Anticommuting sets for a compass model in a field on an infinite decorated chain of three sites per cell

Each site has a spin ½ with Pauli matrices X, Y, Z, and a string is a product of these. H is the sum of h over all shifts of the site numbers by multiples of 3. Enclose the ground-state energy per cell, e₀, for
  (a) h = −X₁X₂ − 3X₁X₃ − 2Y₁Y₄ − 3Z₁Z₅ − Y₃Y₅ − 2X₁ − X₂ − X₃
  (b) h = −Z₁Z₂ − X₁X₃ − Y₁Y₄ − X₁X₅ − Y₃Y₅ − Y₁ − Y₂ − Y₃
  (c) h = −2Z₁Z₂ − 3Y₁Y₃ − 3X₁X₄ + 3Z₁Z₅ − 2X₃X₅ − Y₁ − Y₂ − Y₃

Bounds are rounded outwards (lower ones down, upper ones up). Percentages come from the rounded numbers as printed.

(a) Giving each term its own lowest eigenvalue, e₀ ≥ −14. After averaging the state over shifts, a string and its shifts have the same mean. These terms anticommute:
  X₁X₂ with Y₁Y₄, Z₁Z₅
  X₁X₃ with Y₁Y₄, Z₁Z₅, Y₃Y₅
  Y₁Y₄ with Z₁Z₅, X₁, X₄X₅, X₄X₆, Z₄Z₈, X₄
  Z₁Z₅ with Y₃Y₅, X₁, X₄X₅, X₅
  Y₃Y₅ with X₃, X₄X₅, X₅
A sum Σ aP of mutually anticommuting strings squares to Σ a², so it is at least −√(Σ a²). Splitting the terms into such groups,
  −X₃ − Y₃Y₅ ≥ −√(1 + 1) = −√2
  −3X₁X₃ − 2Y₁Y₄ − 3Z₁Z₅ ≥ −√(9 + 4 + 9) = −√22
  −2X₁ − X₂ − X₁X₂ ≥ −4 (term by term)
and e₀ ≥ −4 − √2 − √22 ≥ −10.1047.

Putting a = ⟨P⟩ gives Σ⟨P⟩² ≤ 1 on any such set. These inequalities can be added with weights, even where the sets overlap. The weighted sets
  1 × {X₁X₂, Y₁Y₄, Z₁Z₅}
  2 × {X₁X₃, Y₁Y₄, Z₁Z₅}
  2 × {Y₁Y₄, Z₁Z₅, X₁}
  1 × {X₁X₃, Z₁Z₅, Y₃Y₅}
  1 × {Z₁Z₅, Y₃Y₅, X₅}
  1 × {Y₃Y₅, X₃}
add up to ⟨X₁X₂⟩² + 3⟨X₁X₃⟩² + 5⟨Y₁Y₄⟩² + 7⟨Z₁Z₅⟩² + 3⟨Y₃Y₅⟩² + 2⟨X₁⟩² + ⟨X₂⟩² + ⟨X₃⟩² ≤ 8. By Cauchy–Schwarz, with each squared coupling divided by its coefficient in that sum,
  ⟨h⟩² ≤ 8·(1 + 9/3 + 4/5 + 9/7 + 1/3 + 4/2 + 1 + 1) = 8752/105,
so e₀ ≥ −9.1298.

For an upper bound, take the state (unnormalized, with Z = 1 on ↑), repeated every three sites:
  6|↑↑↑⟩ + 5|↑↑↓⟩ + 7|↑↓↑⟩ + 4|↑↓↓⟩ + 4|↓↑↑⟩ + 7|↓↑↓⟩ + 5|↓↓↑⟩ + 6|↓↓↓⟩ on sites 1, 3 and 5, with ⟨X₁⟩ = 59/63, ⟨Y₁⟩ = 0, ⟨X₃⟩ = 62/63, ⟨X₅⟩ = ⟨X₁X₃⟩ = 58/63, ⟨Z₁Z₅⟩ = 22/63, ⟨Y₃Y₅⟩ = 11/63
A term's mean is the product of its parts' means in the blocks. This gives ⟨h⟩ = −(59/63)·(58/63) − 3·(58/63) − 3·(22/63) − 11/63 − 2·(59/63) − 58/63 − 62/63 ≤ −8.6240.

Hence −9.1298 ≤ e₀ ≤ −8.6240, a gap of 5.9% of the trial energy's depth below the spectrum's mean (at 0). A ring of 12 sites gives −8.786 (uncertified).

(b) Term by term, e₀ ≥ −8. These terms anticommute:
  Z₁Z₂ with X₁X₃, Y₁Y₄, X₁X₅, Y₁, Y₂
  X₁X₃ with Y₁Y₄, Y₃Y₅, Y₁, Y₃
  Y₁Y₄ with X₁X₅, Z₄Z₅, X₄X₆, X₄X₈
  X₁X₅ with Y₃Y₅, Y₁, Z₄Z₅, Y₅
  Y₃Y₅ with Z₄Z₅
Grouping the terms,
  −Z₁Z₂ − X₁X₃ − Y₁Y₄ ≥ −√(1 + 1 + 1) = −√3
  −X₁X₅ − Y₃Y₅ ≥ −√(1 + 1) = −√2
  −Y₁ − Y₂ − Y₃ ≥ −3 (term by term)
and e₀ ≥ −3 − √2 − √3 ≥ −6.1463.

The weighted sets
  2 × {Z₁Z₂, X₁X₃, Y₁}
  2 × {X₁X₃, Y₃}
  1 × {Z₁Z₂, X₁X₃, Y₁Y₄}
  1 × {Z₁Z₂, Y₁Y₄, X₁X₅}
  2 × {X₁X₅, Z₄Z₅, Y₅}
  2 × {X₁X₅, Y₃Y₅, Z₄Z₅}
add up to 8⟨Z₁Z₂⟩² + 5⟨X₁X₃⟩² + 2⟨Y₁Y₄⟩² + 5⟨X₁X₅⟩² + 2⟨Y₃Y₅⟩² + 2⟨Y₁⟩² + 2⟨Y₂⟩² + 2⟨Y₃⟩² ≤ 10. By Cauchy–Schwarz,
  ⟨h⟩² ≤ 10·(1/8 + 1/5 + 1/2 + 1/5 + 1/2 + 1/2 + 1/2 + 1/2) = 121/4,
so e₀ ≥ −11/2 = −5.5.

For an upper bound, take the state, repeated every three sites:
  −2i|↑↑↑⟩ + 3|↑↑↓⟩ + 3|↑↓↑⟩ + 3i|↑↓↓⟩ + 3|↓↑↑⟩ + 3i|↓↑↓⟩ + 3i|↓↓↑⟩ − 2|↓↓↓⟩ on sites 1, 3 and 5, with ⟨Y₁⟩ = ⟨Y₃⟩ = ⟨Y₅⟩ = ⟨Y₃Y₅⟩ = 30/31, ⟨Z₁⟩ = ⟨Z₅⟩ = 0, ⟨X₁X₃⟩ = ⟨X₁X₅⟩ = 6/31
This gives ⟨h⟩ = −6/31 − (30/31)·(30/31) − 6/31 − 30/31 − 30/31 − 30/31 − 30/31 = −4992/961 ≤ −5.1945.

Hence −5.5 ≤ e₀ ≤ −5.1945, a gap of 5.9% of the trial energy's depth below the spectrum's mean (at 0). A ring of 12 sites gives −5.303.

(c) Term by term, e₀ ≥ −16. These terms anticommute:
  Z₁Z₂ with Y₁Y₃, X₁X₄, Y₁, Y₂
  Y₁Y₃ with X₁X₄, Z₁Z₅, X₃X₅
  X₁X₄ with Z₁Z₅, Y₁, Z₄Z₅, Y₄Y₆, Z₄Z₈, Y₄
  Z₁Z₅ with X₃X₅, Y₁, Y₅
  X₃X₅ with Y₃, Z₄Z₅, Y₅
Grouping the terms,
  −3Y₁Y₃ − 3X₁X₄ + 3Z₁Z₅ ≥ −√(9 + 9 + 9) = −3√3
  −2X₃X₅ − 2Z₄Z₅ − Y₅ ≥ −√(4 + 4 + 1) = −3
  −Y₁ − Y₃ ≥ −2 (term by term)
and e₀ ≥ −5 − 3√3 ≥ −10.1962.

The weighted sets
  3 × {Z₁Z₂, Y₁Y₃, X₁X₄}
  3 × {Z₁Z₂, X₁X₄, Y₁}
  2 × {X₃X₅, Y₃}
  4 × {Y₁Y₃, X₁X₄, Z₁Z₅}
  2 × {Y₁Y₃, Z₁Z₅, X₃X₅}
  3 × {Z₁Z₅, X₃X₅, Y₅}
add up to 6⟨Z₁Z₂⟩² + 9⟨Y₁Y₃⟩² + 10⟨X₁X₄⟩² + 9⟨Z₁Z₅⟩² + 7⟨X₃X₅⟩² + 3⟨Y₁⟩² + 3⟨Y₂⟩² + 2⟨Y₃⟩² ≤ 17. By Cauchy–Schwarz,
  ⟨h⟩² ≤ 17·(4/6 + 9/9 + 9/10 + 9/9 + 4/7 + 1/3 + 1/3 + 1/2) = 9469/105,
so e₀ ≥ −9.4964.

For an upper bound, take the state, repeated every three sites:
  (1 − 3i)|↑↑↑⟩ + 7|↑↑↓⟩ + 5|↑↓↑⟩ + (−1 + 4i)|↑↓↓⟩ + (3 + 3i)|↓↑↑⟩ + (−4 + 3i)|↓↑↓⟩ + (−6 + 4i)|↓↓↑⟩ + (−2 − 2i)|↓↓↓⟩ on sites 1, 3 and 5, with ⟨X₁⟩ = −35/51, ⟨Y₁⟩ = ⟨Y₁Y₃⟩ = 21/34, ⟨Z₁⟩ = −1/102, ⟨Y₃⟩ = 29/34, ⟨Y₅⟩ = 41/51, ⟨Z₅⟩ = 1/34, ⟨Z₁Z₅⟩ = −1/3, ⟨X₃X₅⟩ = 23/51
This gives ⟨h⟩ = −2·(−1/102)·(1/34) − 3·(21/34) − 3·(−35/51)·(−35/51) + 3·(−1/3) − 2·(23/51) − 21/34 − 41/51 − 29/34 = −6452/867 ≤ −7.4417.

Hence −9.4964 ≤ e₀ ≤ −7.4417, a gap of 28% of the trial energy's depth below the spectrum's mean (at 0). A ring of 12 sites gives −8.350.